An electron in a layer with an electric field and a magnetic field: Temple and Lehmann bounds

In effective atomic units, H = −½ d²/dz² + ½z + 0.03125(z − 1)² acts in the 1D continuum region 0 < z < 4, with ψ = 0 on both walls. The electric force is 0.5, towards the left wall. A magnetic field B = 0.25 lies in the plane of the walls, and the momentum along them centres its parabola at z = 1. Enclose E, the lowest level.

Bounds, including intermediate ones, are rounded outwards (lower ones down, upper ones up). Gaps and percentages come from the printed numbers.

If E < ρ ≤ E₂, the second level, then (H − E)(H − ρ) ≥ 0. That gives Temple's E ≥ ⟨H⟩ − variance/(ρ − ⟨H⟩) whenever ⟨H⟩ < ρ. Since 0.03125 + 0.4375z + 0.03125z² ≥ 0.03125, and the second level without it is at least 1.233, E₂ ≥ 1.264. For a higher floor, a polynomial with one node whose local energy Hψ/ψ is proved to exceed 2.33 shows that E₂ does too. Rounding down, take ρ = 2.3.

Put z = 4x and write ψ = f(x). On 0 < x < 1,
  Hf = [−f″ + (1 + 56x + 16x²)f]/32.
The measure is dx, and f needs f(0) = 0 and f(1) = 0. The first three basis functions are
  f₁ = x − x²,  Hf₁ = 1/16 + (1/32)x + (55/32)x² − (5/4)x³ − ½x⁴
  f₂ = x² − x³,  Hf₂ = −1/16 + (3/16)x + (1/32)x² + (55/32)x³ − (5/4)x⁴ − ½x⁵
  f₃ = x³ − x⁴,  Hf₃ = −(3/16)x + (3/8)x² + (1/32)x³ + (55/32)x⁴ − (5/4)x⁵ − ½x⁶
i, j | ⟨fᵢ, fⱼ⟩ | ⟨fᵢ, Hfⱼ⟩ | ⟨Hfᵢ, Hfⱼ⟩
1, 1 | 1/30 | 61/1344 | 44281/645120
1, 2 | 1/60 | 341/13440 | 11549/258048
2, 2 | 1/105 | 17/1008 | 126983/3548160
1, 3 | 1/105 | 319/20160 | 56149/1774080
2, 3 | 1/168 | 313/26880 | 793357/28385280
3, 3 | 1/252 | 3847/443520 | 4433291/184504320

Alone, f₁ has ⟨H⟩ = 305/224 ≈ 1.3616 and variance 0.2052. Subtracting 0.2052/0.9384 ≈ 0.2187 gives E ≥ 1.142.
The 2×2 secular equation 21504ε² − 80576ε + 65957 = 0 has roots 1.2081 and 2.5390 (rounded up), so E ≤ 1.2081. Lehmann's vector, which maximizes the Temple bound, is near
  f = 2f₁ − f₂ = 2x − 3x² + x³,
  Hf = 3/16 − (1/8)x + (109/32)x² − (135/32)x³ + (1/4)x⁴ + ½x⁵,
with ⟨H⟩ = 977/768 ≈ 1.2721 and variance 0.1053. Subtracting 0.1053/1.028 ≈ 0.1024 gives E ≥ 1.169.
The 3×3 secular equation ε³ − 8.016098ε² + 18.80584ε − 12.78004 ≈ 0 has roots 1.2074, 2.4022 and 4.4066 (rounded up), so E ≤ 1.2074. Lehmann's vector is near
  f = 2f₁ + f₂ − 2f₃ = 2x − x² − 3x³ + 2x⁴,
  Hf = 1/16 + (5/8)x + (87/32)x² − (27/32)x³ − (91/16)x⁴ + 2x⁵ + x⁶,
with ⟨H⟩ = 35799/27808 ≈ 1.28736 and variance 0.10100. Subtracting 0.10100/1.0126 ≈ 0.09974 gives E ≥ 1.1876.

More polynomials close the gap, which is given relative to Δ = E₂ − E ≈ 1.14:
functions | Ritz upper | Temple with Ritz's vector | Lehmann lower | gap/Δ | seconds
1 | 1.37 | 1.14 | 1.14 | 0.20 | 0.002
2 | 1.209 | 1.118 | 1.169 | 0.035 | 0.002
3 | 1.208 | 1.112 | 1.188 | 0.018 | 0.003
4 | 1.1993 | 1.1842 | 1.1971 | 0.0019 | 0.005
6 | 1.19827 | 1.19773 | 1.19808 | 1.7e-4 | 0.008
8 | 1.19825594 | 1.19825530 | 1.19825572 | 1.9e-7 | 0.01
11 | 1.198255933068 | 1.198255932809 | 1.198255932994 | 6.5e-11 | 0.02

The lower bound that each floor gives, with three functions:
floor | ρ | Lehmann
potential's minimum | 1.264 | −0.2486
local energy | 2.33 | 1.1921
At ρ = 2.3, raising the lower bound from 1.188 to 1.198255932994 closes 51% of the 3-function gap.

The lowest level of H + gz is concave in g, with slope ⟨z⟩. Local-energy bounds put it above 1.213015 at g = 0.01, above 1.183427 at g = −0.01 and below 1.198256 at g = 0. The two chords give 1.4759 ≤ ⟨z⟩ ≤ 1.4829.